A sum of squares for two coupled anharmonic coordinates

(a) A particle in two dimensions has H = −∇² + V with V = 4x²y² + y⁴/4 + 4x²y + 9x² (ħ²/2m = 1). E₀ is its lowest energy. Enclose E₀ between a sum of squares and a Gaussian.
(b) As in (a), with V = 4x²y² + y⁴/2 + 4x²y + 9x².
(c) As in (a), with V = 4x²y² + 2y⁴ + 4x²y + 9x².

Bounds are rounded outwards (lower ones down, upper ones up). Gaps and percentages come from the rounded numbers as printed.

(a) For any real vector field W, H = ΣAᵢ†Aᵢ + U with Aᵢ = ∂ᵢ + Wᵢ and U = V + div W − |W|². So E₀ ≥ min U.

W = (x, y) has div W = 2 and |W|² = x² + y², so
  U = 4x²y² + y⁴/4 + 4x²y + 8x² − y² + 2
    = (1/4)(y² − 2)² + 4(xy + x/2)² + 7x² + 1
and E₀ ≥ 1.

W = (14x/5, 3y/5) has div W = 17/5 and |W|² = 196x²/25 + 9y²/25, so
  U = 4x²y² + y⁴/4 + 4x²y + 29x²/25 − 9y²/25 + 17/5
    = (1/4)(y² − 18/25)² + 4(xy + x/2)² + 4x²/25 + 2044/625
and E₀ ≥ 2044/625 > 3.270.

Upper bound. Let ψ² be Gaussian with variances (α, β) and mean (0, y₀), so that its kinetic energy is 1/(4α) + 1/(4β). Here ⟨V⟩ = 4y₀²α + 4αβ + y₀⁴/4 + 3y₀²β/2 + 3β²/4 + 4y₀α + 9α. With α = 1/6, β = 1/2 and y₀ = −1/4, E₀ ≤ (3/2 + 1/2) + (3/8 + 241/1024 − 1/6 + 3/2) = 12115/3072 < 3.944.

So 3.270 ≤ E₀ ≤ 3.944, a gap of 17% of the zero-point energy. Numerically (uncertified) E₀ ≈ 3.8915. On the same scale the lower bounds 1.000 and 3.270 miss it by 74% and 16%, and the upper by 1.3%.

(b) W = (x, y) has div W = 2 and |W|² = x² + y², so
  U = 4x²y² + y⁴/2 + 4x²y + 8x² − y² + 2
    = (1/2)(y² − 1)² + 4(xy + x/2)² + 7x² + 3/2
and E₀ ≥ 3/2 = 1.5.

W = (14x/5, 4y/5) has div W = 18/5 and |W|² = 196x²/25 + 16y²/25, so
  U = 4x²y² + y⁴/2 + 4x²y + 29x²/25 − 16y²/25 + 18/5
    = (1/2)(y² − 16/25)² + 4(xy + x/2)² + 4x²/25 + 2122/625
and E₀ ≥ 2122/625 > 3.395.

Upper bound. Here ⟨V⟩ = 4y₀²α + 4αβ + y₀⁴/2 + 3y₀²β + 3β²/2 + 4y₀α + 9α. With α = 1/6, β = 1/3 and y₀ = −1/6, E₀ ≤ (3/2 + 3/4) + (13/54 + 505/2592 − 1/9 + 3/2) = 10561/2592 < 4.075.

So 3.395 ≤ E₀ ≤ 4.075, a gap of 17% of the zero-point energy. Numerically (uncertified) E₀ ≈ 4.0332. On the same scale the lower bounds 1.500 and 3.395 miss it by 63% and 16%, and the upper by 1.0%.

(c) W = (3x/2, 3y/2) has div W = 3 and |W|² = 9x²/4 + 9y²/4, so
  U = 4x²y² + 2y⁴ + 4x²y + 27x²/4 − 9y²/4 + 3
    = 2(y² − 9/16)² + 4(xy + x/2)² + 23x²/4 + 303/128
and E₀ ≥ 303/128 > 2.367.

W = (14x/5, 6y/5) has div W = 4 and |W|² = 196x²/25 + 36y²/25, so
  U = 4x²y² + 2y⁴ + 4x²y + 29x²/25 − 36y²/25 + 4
    = 2(y² − 9/25)² + 4(xy + x/2)² + 4x²/25 + 2338/625
and E₀ ≥ 2338/625 > 3.740.

Upper bound. Here ⟨V⟩ = 4y₀²α + 4αβ + 2y₀⁴ + 12y₀²β + 6β² + 4y₀α + 9α. With α = 1/6, β = 1/4 and y₀ = −1/8, E₀ ≤ (3/2 + 1) + (17/96 + 865/2048 − 1/12 + 3/2) = 9249/2048 < 4.517.

So 3.740 ≤ E₀ ≤ 4.517, a gap of 17% of the zero-point energy. Numerically (uncertified) E₀ ≈ 4.4734. On the same scale the lower bounds 2.367 and 3.740 miss it by 47% and 16%, and the upper by 0.97%.